Order of two Bloch levels at M in a simple cubic lattice with space group P4̄3m

A particle in the infinite continuum has H = −∇² + V, with

V = 0.3 C₁ − C₂
C₁ = cos x + cos y + cos z
C₂ = sin x sin y sin z

Lengths are in units of a/2π and energies of (2πħ/a)²/2m, for a cube of side a. Reciprocal vectors G = (h, j, l) have integer entries, and |G|² = h² + j² + l².

At Bloch vector k = (1/2, 1/2, 0), sector A is even under (x, y, z) → (−y, −x, z), and odd under (−x, y, −z). Sector B is even under (−y, −x, z) and (−x, y, −z). Bound their lowest levels, E_A and E_B, and Δ = E_B − E_A.

Bounds are rounded outwards (lower ones down, upper ones up). Percentages and bounds on Δ come from the printed numbers.

Term by term V ≥ −(0.3×3 + 1×1) = −1.9, and subdividing the cell proves V ≥ v = −1.14.

Sector A has symmetrized waves of kinetic energy 0.5, 1.5, 1.5, …, of which eleven are needed.

function | kinetic energy t | mean square
f₁ = sin(x/2) sin(y/2) | 0.5 | 1/4
f₂ = sin(x/2) sin(y/2) cos z | 1.5 | 1/8
f₃ = cos(x/2) cos(y/2) sin z | 1.5 | 1/8
f₄ = sin(3x/2) sin(y/2) + sin(x/2) sin(3y/2) | 2.5 | 1/2
f₅ = sin(3x/2) sin(y/2) cos z + sin(x/2) sin(3y/2) cos z | 3.5 | 1/4
f₆ = cos(3x/2) cos(y/2) sin z + cos(x/2) cos(3y/2) sin z | 3.5 | 1/4
f₇ = sin(x/2) sin(y/2) cos 2z | 4.5 | 1/8
f₈ = cos(x/2) cos(y/2) sin 2z | 4.5 | 1/8
f₉ = cos(3x/2) cos(3y/2) sin z | 5.5 | 1/8
f₁₀ = cos(3x/2) cos(y/2) sin 2z + cos(x/2) cos(3y/2) sin 2z | 6.5 | 1/4
f₁₁ = cos(3x/2) cos(3y/2) sin 2z | 8.5 | 1/8

C₁f₁ = −f₁ + f₂ + (1/2) f₄
C₂f₁ = (1/4) f₃ − (1/4) f₆ + (1/4) f₉
Vf₁ = −0.3 f₁ + 0.3 f₂ − 0.25 f₃ + 0.15 f₄ + 0.25 f₆ − 0.25 f₉
C₁f₂ = (1/2) f₁ − f₂ + (1/2) f₅ + (1/2) f₇
C₂f₂ = (1/8) f₈ − (1/8) f₁₀ + (1/8) f₁₁
Vf₂ = 0.15 f₁ − 0.3 f₂ + 0.15 f₅ + 0.15 f₇ − 0.125 f₈ + 0.125 f₁₀ − 0.125 f₁₁

So f₁ has energy θ = 0.5 − 0.3 = 0.2, and squared couplings (after normalization) w₂ = 0.3²/2 = 0.045, w₃ = 0.25²/2 = 0.03125, w₄ = 0.15²×2 = 0.045, w₆ = 0.25² = 0.0625 and w₉ = 0.25²/2 = 0.03125. Orthogonal to f₁ and f₂, H ≥ t + v ≥ 1.5 − 1.14 = 0.36. So E = 0.005 is a lower bound if the Schur complement of H − E on f₁ and f₂ is nonnegative. Each other function lowers that by at most the product of its couplings over t + v − E, which leaves 1/4 × [[a, b], [b, c]], with
a = 0.195 − 0.03125/0.355 − 0.045/1.355 − 0.0625/2.355 − 0.03125/4.355 ≥ 0.04
c = 0.5975 − 0.0225/2.355 − 0.0190625/3.355 − 0.015625/5.355 − 0.0078125/7.355 ≥ 0.5782
b = 0.15
As a > 0 and ac ≥ b², E_A ≥ 0.005. From above, f₁ + u f₂ has energy (0.2 + 0.3 u + 0.6 u²)/(1 + 0.5 u²), and u = −0.29 gives E_A ≤ 0.157.

Sector B starts at t = 0.5, 1.5, 1.5, …, of which eleven are needed.

function | t | mean square
g₁ = cos(x/2) cos(y/2) | 0.5 | 1/4
g₂ = cos(x/2) cos(y/2) cos z | 1.5 | 1/8
g₃ = sin(x/2) sin(y/2) sin z | 1.5 | 1/8
g₄ = cos(3x/2) cos(y/2) + cos(x/2) cos(3y/2) | 2.5 | 1/2
g₅ = cos(3x/2) cos(y/2) cos z + cos(x/2) cos(3y/2) cos z | 3.5 | 1/4
g₆ = sin(3x/2) sin(y/2) sin z + sin(x/2) sin(3y/2) sin z | 3.5 | 1/4
g₇ = cos(x/2) cos(y/2) cos 2z | 4.5 | 1/8
g₈ = sin(x/2) sin(y/2) sin 2z | 4.5 | 1/8
g₉ = sin(3x/2) sin(3y/2) sin z | 5.5 | 1/8
g₁₀ = sin(3x/2) sin(y/2) sin 2z + sin(x/2) sin(3y/2) sin 2z | 6.5 | 1/4
g₁₁ = sin(3x/2) sin(3y/2) sin 2z | 8.5 | 1/8

C₁g₁ = g₁ + g₂ + (1/2) g₄
C₂g₁ = (1/4) g₃ + (1/4) g₆ + (1/4) g₉
Vg₁ = 0.3 g₁ + 0.3 g₂ − 0.25 g₃ + 0.15 g₄ − 0.25 g₆ − 0.25 g₉
C₁g₂ = (1/2) g₁ + g₂ + (1/2) g₅ + (1/2) g₇
C₂g₂ = (1/8) g₈ + (1/8) g₁₀ + (1/8) g₁₁
Vg₂ = 0.15 g₁ + 0.3 g₂ + 0.15 g₅ + 0.15 g₇ − 0.125 g₈ − 0.125 g₁₀ − 0.125 g₁₁

Here θ = 0.5 + 0.3 = 0.8, and w₂ = 0.3²/2 = 0.045, w₃ = 0.25²/2 = 0.03125, w₄ = 0.15²×2 = 0.045, w₆ = 0.25² = 0.0625 and w₉ = 0.25²/2 = 0.03125. Keeping g₁ and g₂, with E = 0.283 below 1.5 − 1.14:
a = 0.517 − 0.03125/0.077 − 0.045/1.077 − 0.0625/2.077 − 0.03125/4.077 ≥ 0.0316
c = 0.7585 − 0.0225/2.077 − 0.0190625/3.077 − 0.015625/5.077 − 0.0078125/7.077 ≥ 0.7372
b = 0.15
As a > 0 and ac ≥ b², E_B ≥ 0.283. From above, g₁ + u g₂ has energy (0.8 + 0.3 u + 0.9 u²)/(1 + 0.5 u²), and u = −0.29 gives E_B ≤ 0.757.

So far 0.126 ≤ Δ ≤ 0.752, which already puts A lower. Now let P project on a sector's n functions of least kinetic energy, listed above or not. Ritz's upper bound ignores the rest. Schur's lower bound keeps the couplings to them, but lowers V to −1.14 among them. Aronszajn's lowers W = V + 1.14 ≥ 0 to WP(PWP)⁻¹PW, and also bounds the second level, which Temple's inequality needs.

sector | n | Ritz (upper) | Schur | Aronszajn | Temple | (upper − best lower)/splitting | time
A | 1 | 0.20 | −0.06 | −0.01 | −1.15 | 39% | 4 ms
A | 3 | 0.139 | 0.073 | 0.078 | 0.004 | 11% | 4 ms
A | 9 | 0.1047 | 0.0956 | 0.0960 | 0.0686 | 1.6% | 4 ms
A | 23 | 0.097502 | 0.097456 | 0.097457 | 0.097097 | 0.0084% | 6 ms
A | 55 | 0.09746133 | 0.09746128 | 0.09746128 | 0.09746063 | 9.3×10⁻⁶% | 11 ms
B | 1 | 0.80 | 0.21 | 0.26 | no bound | 101% | 5 ms
B | 3 | 0.70 | 0.56 | 0.58 | 0.34 | 22% | 4 ms
B | 9 | 0.6398 | 0.6318 | 0.6319 | 0.5785 | 1.5% | 5 ms
B | 23 | 0.633490 | 0.633449 | 0.633449 | 0.632757 | 0.0076% | 6 ms
B | 55 | 0.63345325 | 0.63345318 | 0.63345318 | 0.63345096 | 1.3×10⁻⁵% | 10 ms

Hence 0.53599185 ≤ Δ ≤ 0.53599197, and A is lower. Among all the levels at this k (uncertified), E_A is band 1 and E_B is band 4.

First-order perturbation theory gives Δ = 0.6. Second order gives 0.2 − 0.07625/1 − 0.045/2 − 0.0625/3 − 0.03125/5 ≈ 0.0742 for A, which is provably too low, by about 4.3% of |Δ|. For B it gives 0.8 − 0.07625/1 − 0.045/2 − 0.0625/3 − 0.03125/5 ≈ 0.6742, which is provably too high, by about 7.6% of |Δ|.

Against E_A ≈ 0.09746, at n = 9 the Ritz value, 0.10468, is 0.00722 too high and the Schur bound, 0.09569, is 0.00177 too low. The omitted part of the state has mean kinetic energy 5.6 and mean potential −0.1 (uncertified), where the bound assumes −1.14. Giving every omitted function the least of their kinetic energies, 5.5, makes the Schur bound 0.09538, which multiplies its error by 1.2. Using the floor −1.9 instead makes the Schur bound 0.09378, which multiplies its error by 2.1.